Young-diagram inequalities for the SU(4) diamond chain

For each n ∈ ℤ, the sites aₙ, bₙ and cₙ have four states (colours), P swaps two sites, and

H = Σₙ [P(aₙ, bₙ) + P(aₙ, cₙ) + P(bₙ, aₙ₊₁) + P(cₙ, aₙ₊₁) + P(bₙ, cₙ)].

Bound the ground-state energy per cell, e, in exact rationals.

Bounds and percentage ranges are rounded outwards (lower ends down, upper ends up), but values after ≈ are rounded to the nearest. The gap and percentages come from the printed bounds.

Averaged over n, let x = ⟨P(aₙ, bₙ) + P(aₙ, cₙ) + P(bₙ, aₙ₊₁) + P(cₙ, aₙ₊₁)⟩/4 and y = ⟨P(bₙ, cₙ)⟩, so that e = 4x + y. A block here is two groups of sites, with one coupling inside each and one between them. The sum P(A) of all swaps in a group equals Σ(column − row) over the boxes of its Young diagram, which has at most four rows and is written by row lengths. The swaps across are P(A; B) = P(A ∪ B) − P(A) − P(B), and α⊗β → γ gives the diagrams of A, B and A ∪ B. A block's lowest level, averaged over its images under the lattice's symmetries, is a linear inequality on the means, and a linear program combines these.

Single bonds give x ≥ −1 and y ≥ −1, so e ≥ −4 − 1 = −5. Such blocks of three or four gain nothing in x and y alone.

Blocks of five sites:
- P(b₁, c₁, b₂, c₂; a₂) is least for [211]⊗[1] → [2111], at −5 + 2 = −3, so x ≥ −3/4 (the last optimum had −1).
Then e = 4x + y ≥ −3 − 1 = −4. An optimal point is x = −3/4, y = −1. Such blocks of six gain nothing in x and y alone.

Bring in the uncoupled p = ⟨P(bₙ, cₙ₊₁) + P(cₙ, bₙ₊₁)⟩/2, q = ⟨P(aₙ, aₙ₊₁)⟩, r = ⟨P(bₙ, bₙ₊₁) + P(cₙ, cₙ₊₁)⟩/2 and t = ⟨P(aₙ, bₙ₊₁) + P(aₙ, cₙ₊₁) + P(bₙ, aₙ₊₂) + P(cₙ, aₙ₊₂)⟩/4, which must cancel in the end:
- 2P(b₁, c₁, a₂, c₂; a₁, b₂) + 3P(b₁, c₁, a₂, c₂) is least for [1111]⊗[11] → [2211], at 2(−5 + 6 + 1) + 3×(−6) = −14, tied with [1111]⊗[2] → [3111] and [211]⊗[2] → [2211], so 15x + 5y + 5p + 2q + 5r + 2t ≥ −14.
- 2P(c₁, b₂; a₂) − P(c₁, b₂) is least for [11]⊗[1] → [111], at 2(−3 + 1) − (−1) = −3, tied with [2]⊗[1] → [21], so 4x − p ≥ −3.
- 2P(a₁, a₂; b₁) − P(a₁, a₂) is least for [11]⊗[1] → [111], at 2(−3 + 1) − (−1) = −3, tied with [2]⊗[1] → [21], so 4x − q ≥ −3.
- 2P(b₁, b₂; a₂) − P(b₁, b₂) is least for [11]⊗[1] → [111], at 2(−3 + 1) − (−1) = −3, tied with [2]⊗[1] → [21], so 4x − r ≥ −3.
- −2P(b₂, c₂; a₁) + P(b₂, c₂) is least for [11]⊗[1] → [21], at −2(0 + 1) + (−1) = −3, tied with [2]⊗[1] → [3], so y − 4t ≥ −3.
Then e = (4/63)(15x + 5y + 5p + 2q + 5r + 2t) + (20/63)(4x − p) + (8/63)(4x − q) + (20/63)(4x − r) + (41/63)y + (2/63)(y − 4t) ≥ −8/9 − 20/21 − 8/21 − 20/21 − 41/63 − 2/21 = −247/63 ≈ −3.9206. An optimal point is x = −46/63, y = −1, p = 5/63, q = 5/63, r = 5/63, t = 1/2.

All two-group blocks of up to six among seven consecutive sites (ordered a₁, b₁, c₁, a₂, …), with 9 unknowns, stay at −247/63. The uncoupled p, q, r and t were picked with hindsight, by trying subsets of the means in this program's certificate.

From above, take products of antisymmetrized blocks. A swap is −1 inside one, and between blocks its mean is the chance of equal colours. Periods of 1, 2, 3 and 4 cells were searched.
- Single sites, repeated every cell: give colour 1 to a₁, colour 2 to b₁ and colour 3 to c₁. Then x = 0 and y = 0, so e ≤ 0.
- Pairs, repeated every four cells: antisymmetrize a₁b₁ in colours {1, 2}, c₁a₂ in colours {3, 4}, b₂c₂ in colours {1, 2}, a₃b₃ in colours {3, 4}, c₃a₄ in colours {1, 2} and b₄c₄ in colours {3, 4}. Then x = (−4×1 + 12×0)/16 = −1/4 and y = (2×0 − 2×1)/4 = −1/2, so e ≤ −3/2 = −1.5.
- Up to four sites, repeated every four cells: antisymmetrize a₁b₁c₁a₂ in a singlet, b₂c₂a₃b₃ in a singlet and c₃a₄b₄c₄ in a singlet. Then x = (−10×1 + 6×1/4)/16 = −17/32 and y = (−3×1 + 1/4)/4 = −11/16, so e ≤ −45/16 = −2.8125.

Numerically, weighted clusters of 8 sites certify e ≥ −3.753 (2 s for the best cluster tried), and a matrix-product state of bond dimension 32 certifies e ≤ −3.477 (9 s). The gap between the rational bounds −247/63 and −45/16 is 1.108, about 23% of the best upper bound's depth below the infinite-temperature energy of 1.25. By the numerical bounds, the rational lower bound's own error is 15 to 41% of that gap.

The matrix-product state has x = −0.620, y = −0.999, p = 0.208, q = 0.056, r = 0.208 and t = 0.322 (uncertified).